Rydberg blockade on a cube with a bridging site beside each edge, at detuning Δ = 0

Among 20 atoms, the blockaded pairs are the path 1–2–…–8, 1–4, 1–6, 1–9, 1–10, 1–11, 2–7, 2–9, 2–12, 2–13, 3–8, 3–12, 3–14, 3–15, 4–10, 4–14, 4–16, 5–8, 5–16, 5–17, 5–18, 6–11, 6–17, 6–19, 7–13, 7–19, 7–20, 8–15, 8–18, 8–20. No such pair may be doubly excited. In units of half the Rabi frequency, H = −Σ σˣᵢ − Δk on the allowed configurations, where k counts excited atoms and Δ = 0. Bound the lowest energy E₀.

Bounds, including those on Hψ/ψ, ⟨k⟩ and the cliques' levels, are rounded outwards (lower ones down, upper ones up). Widths come from the printed bounds.

Keeping the blockade only inside the cliques {1,4,10}, {2,3,12}, {5,6,17}, {7,8,20}, {9}, {11}, {13}, {14}, {15}, {16}, {18}, {19} enlarges the space, which can only lower the energy. Each clique is then a superatom whose drive grows as √size, with lowest level −√3 > −1.733 and −√1 = −1, so E₀ ≥ −4×1.733 − 8×1 = −14.932.

Off-diagonal elements are ≤ 0, so E₀ ≥ min Hψ/ψ for any ψ > 0 (Barta). The N(k) configurations with k excitations leave at most F(k) atoms free to be excited. Take ψ = 0.77ᵏ. Then Hψ/ψ (last column) is lowest for an excited set that leaves the most free:
k | N | such a set | its free atoms | F | −k/0.77 − 0.77F ≥
0 | 1 | {} | {1…20} | 20 | −15.4
1 | 20 | {9} | {3…8,10…20} | 17 | −14.39
2 | 154 | {9,10} | {3,5,6,7,8,11…20} | 15 | −14.15
3 | 612 | {9,10,11} | {3,5,7,8,12…20} | 13 | −13.91
4 | 1433 | {9,10,12,14} | {5,6,7,8,11,13,15…20} | 12 | −14.44
5 | 2144 | {9,10,11,12,14} | {5,7,8,13,15…20} | 10 | −14.2
6 | 2180 | {9…14} | {5,8,15…20} | 8 | −13.96
7 | 1560 | {9…14,19} | {5,8,15,16,17,18,20} | 7 | −14.49
8 | 799 | {9…15,19} | {5,16,17,18,20} | 5 | −14.24
9 | 292 | {9…15,19,20} | {5,16,17,18} | 4 | −14.77
10 | 74 | {9…18} | {19,20} | 2 | −14.53
11 | 12 | {9…19} | {20} | 1 | −15.06
12 | 1 | {9…20} | {} | 0 | −15.59
So this ψ gives E₀ ≥ −15.59. From above, ψ = 0.85ᵏ weights the rows by N×0.7225ᵏ ≈ 1, 14.5, 80.4, 231, 390, 422, 310, 160, 59.3, 15.7, 2.87, 0.336, 0.0202. The unrounded weights give ⟨k⟩ ≥ 4.841, so E₀ ≤ −(2/0.85)⟨k⟩ ≤ −11.39.

Now let ψ be any function of k. Barta gives E₀ ≥ −14.23 if every ratio r(k) = ψ(k+1)/ψ(k) has F(k)r(k) ≤ 14.23 − k/r(k−1). Rounding each down:
  r(0) = 14.23/20 → 0.711
  r(1) = (14.23 − 1/0.711)/17 → 0.754
  r(2) = (14.23 − 2/0.754)/15 → 0.771
  r(3) = (14.23 − 3/0.771)/13 → 0.795
  r(4) = (14.23 − 4/0.795)/12 → 0.766
  r(5) = (14.23 − 5/0.766)/10 → 0.77
  r(6) = (14.23 − 6/0.77)/8 → 0.804
  r(7) = (14.23 − 7/0.804)/7 → 0.789
  r(8) = (14.23 − 8/0.789)/5 → 0.818
  r(9) = (14.23 − 9/0.818)/4 → 0.806
  r(10) = (14.23 − 10/0.806)/2 → 0.911
  r(11) = (14.23 − 11/0.911)/1 → 2.155
and finally 14.23 − 12/2.155 ≈ 8.7 ≥ 0. This is a tridiagonal eigenproblem with squared off-diagonals (k+1)F(k) = 20, 34, 45, 52, 60, 60, 56, 56, 45, 40, 22, 12. Rayleigh's upper bound replaces F(k) by its mean (k+1)N(k+1)/N(k), giving 20, 2²×154/20 ≈ 30.8, 3²×612/154 ≈ 35.8, 4²×1433/612 ≈ 37.5, 5²×2144/1433 ≈ 37.4, 6²×2180/2144 ≈ 36.6, 7²×1560/2180 ≈ 35.1, 8²×799/1560 ≈ 32.8, 9²×292/799 ≈ 29.6, 10²×74/292 ≈ 25.3, 11²×12/74 ≈ 19.6, 12²×1/12 ≈ 12.0.

Or each excited atom brings its own factor:
atoms | neighbours | factor | true occupation ≈
9…20 | 9: {1,2} | 0.9 | 0.44
1…8 | 1: {2,4,6,9,10,11} | 0.3 | 0.02
Of the 9282 configurations, none is worse than the first of these three:
  {9…20} excited, none free: −12/0.9 ≥ −13.334
  {7,9,10,11,12,14…18} excited, none free: −1/0.3 − 9/0.9 ≥ −13.334
  {5,7,9,10,11,12,14,15} excited, none free: −2/0.3 − 6/0.9 ≥ −13.334
So E₀ ≥ −13.334, against −15.59 with one factor.

Barta's and Rayleigh's bounds, each optimized separately, with parameters counted after symmetry and widths relative to the 12.3692 that driving provably gains:
  ψ(k), from the two tridiagonal eigenvalues (12 parameters): [−14.2248, −11.4590], 22%
  a factor per excited atom (2 parameters): [−13.2666, −12.3574], 7.4%
  × a function of k (13 parameters): [−12.8226, −12.3610], 3.7%
  × a factor per free atom (14 parameters, 0.1 s): [−12.5094, −12.3686], 1.1%
  × second-neighbour pair factors (17 parameters, 0.3 s): [−12.3975, −12.3691], 0.23%
  eigenvector (all 9282 configurations): [−12.3693, −12.3692]

Eigenvectors also give E₀ ≥ −11.1232 at Δ = −0.25 and −13.8318 at 0.25. By concavity in Δ, the ground state's ⟨k⟩ lies between 4(12.3692 − 11.1232) = 4.984 and 4(13.8318 − 12.3692) = 5.8504.